The fifth electron miniband of a nonpolar ZnO/MgZnO superlattice with eight layers in 14.6 nm

At zero in-plane momentum, an electron's envelope u(z) has H = −(d/dz) p (d/dz) + V, with p = (38.1/m) meV nm² for a relative mass m. These model layers repeat without end:

layer | material | d (nm) | V (meV) | m
1 | Mg0.3Zn0.7O | 1.2 | 420 | 0.3
2 | ZnO | 3 | 0 | 0.24
3 | Mg0.3Zn0.7O | 1 | 420 | 0.3
4 | ZnO | 2.5 | 0 | 0.24
5 | Mg0.3Zn0.7O | 1.2 | 420 | 0.3
6 | Mg0.1Zn0.9O | 2 | 140 | 0.26
7 | Mg0.3Zn0.7O | 1.2 | 420 | 0.3
8 | ZnO | 2.5 | 0 | 0.24

Enclose miniband 5 for all Bloch vectors, in meV.

All bounds are rounded outwards (lower ones down, upper ones up). Widths, gaps and percentages come from the printed bounds.

A free (Neumann) cut lets u jump, so it can only lower the levels. A hard (Dirichlet) one forces u = 0, and can only raise them. Neither leaves any dependence on the Bloch vector. Cutting all eight interfaces leaves boxes with levels V + p(jπ/d)², from j = 0 if free and j = 1 if hard. Here p ≈ 127.0, 158.75, 127.0, 158.75, 127.0, 146.54, 127.0, 158.75 and pπ²/d² ≈ 870.4, 174.1, 1253, 250.7, 870.4, 361.6, 870.4, 250.7. Rounded outwards, the free levels start 0, 0, 0, 140, 174, 250 and the hard ones 175, 251, 251, 502, 697, 1003.

Cutting through the middles of layers 1, 3, 5 and 7 leaves four wells.

between layers | lowest free levels ≥ | lowest hard levels ≤
1 and 3 | 67.1, 262.9, 569.0 | 96.1, 385.5, 868.8
3 and 5 | 83.4, 323.5 | 125.2, 502.9
5 and 7 | 221.4, 455.7 | 290.1, 739.2
7 and 1 | 86.3, 326.7 | 121.5, 487.2

Sorted, these put miniband 5 in [262.9, 385.5] and miniband 6 above 323.5, which doesn't separate them.

Each level is certified by a count. A layer's solution with end values u and w gives ⟨H − E⟩ = a(u² + w²) − 2buw, where q = √(|E − V|/p), a = pq cot qd and b = pq/sin qd (hyperbolic if E < V). Adding these forms gives an exact Schur complement, a cyclic matrix in which neighbouring interfaces couple by −b (the last by +b if u is antiperiodic). So the levels below E number Σ ⌊qd/π⌋, over layers with E > V, plus that matrix's negative pivots (Wittrick–Williams).

By Floquet theory the bottom of miniband 5 is the fifth periodic level. At E = 297, with p and q unrounded in the later columns:

layer | E − V | q | qd | a | b
1 | −123 | 0.9841 | 1.181 | 150.99 | 84.72
2 | 297 | 1.3678 | 4.103 | 151.44 | −264.73
3 | −123 | 0.9841 | 0.984 | 165.58 | 108.60
4 | 297 | 1.3678 | 3.419 | 761.14 | −791.51
5 | −123 | 0.9841 | 1.181 | 150.99 | 84.72
6 | 157 | 1.0351 | 2.070 | −82.74 | 172.78
7 | −123 | 0.9841 | 1.181 | 150.99 | 84.72
8 | 297 | 1.3678 | 3.419 | 761.14 | −791.51

From the interface before layer 1, the diagonal is 912.13, 302.43, 317.02, 926.72, 912.13, 68.25, 68.25, 912.13 and the corner entry 791.51. These rounded entries have pivots 912, 295, 79.1, 778, 106, 0.84, −35339, 1.5, of the same signs as the exact ones, so the count is 3 + 1 = 4 and the bottom is above 297.

The top of miniband 5 is the fifth antiperiodic level. At E = 302.7:

layer | E − V | q | qd | a | b
1 | −117.3 | 0.9611 | 1.153 | 149.058 | 85.564
2 | 302.7 | 1.3809 | 4.143 | 140.449 | −260.345
3 | −117.3 | 0.9611 | 0.961 | 163.886 | 109.369
4 | 302.7 | 1.3809 | 3.452 | 683.030 | −717.345
5 | −117.3 | 0.9611 | 1.153 | 149.058 | 85.564
6 | 162.7 | 1.0537 | 2.107 | −91.846 | 179.660
7 | −117.3 | 0.9611 | 1.153 | 149.058 | 85.564
8 | 302.7 | 1.3809 | 3.452 | 683.030 | −717.345

From the interface before layer 1, the diagonal is 832.088, 289.507, 304.335, 846.916, 832.088, 57.212, 57.212, 832.088 and the corner entry −717.345. These rounded entries have pivots 832, 281, 62.9, 657, 48.5, −93.8, 401, −1.2, of the same signs as the exact ones, so the count is 3 + 2 = 5 and the top is below 302.7.

Bisecting on the same count gives the levels for each choice of cut:

cut at | bottom ≥ | top ≤ | excess over the last row's width | time
every interface | 174 | 697 | 9173% | –
every barrier | 262.9 | 385.5 | 2074% | 0.7 s
middle of layer 1 only | 284.2 | 325.7 | 636% | 0.1 s on average
middle of layer 2 only | 249.3 | 302.8 | 849% | –
middle of layer 3 only | 281.1 | 333.5 | 829% | –
middle of layer 4 only | 252 | 371 | 2010% | –
middle of layer 5 only | 294.17 | 303.06 | 58% | –
middle of layer 6 only | 249 | 374 | 2116% | –
middle of layer 7 only | 295.55 | 302.70 | 27% | –
middle of layer 8 only | 252 | 373 | 2045% | –
no cut | 297.05 | 302.69 | – | 66 ms

The free cut in layer 3 loses about 16 at the bottom. Adding γu² just after it and subtracting γu² just before it changes nothing in the uncut crystal, but makes the bound 291.26 at γ = −47, 297.05 at γ = −94 and 257.49 at γ = −190 meV nm. These γ are chosen from the uncut crystal's edge state, as about half, once and twice its p(du/dz)/u ≈ −93.6 there.

With no cut, the bottom is also at most 297.06 and the top at least 302.68, so the width lies in [5.62, 5.64]. Miniband 4 ends in [249.36, 249.37], so the gap below lies in [47.68, 47.70]. Miniband 6 starts in [373.28, 373.29], so the gap above lies in [70.59, 70.61].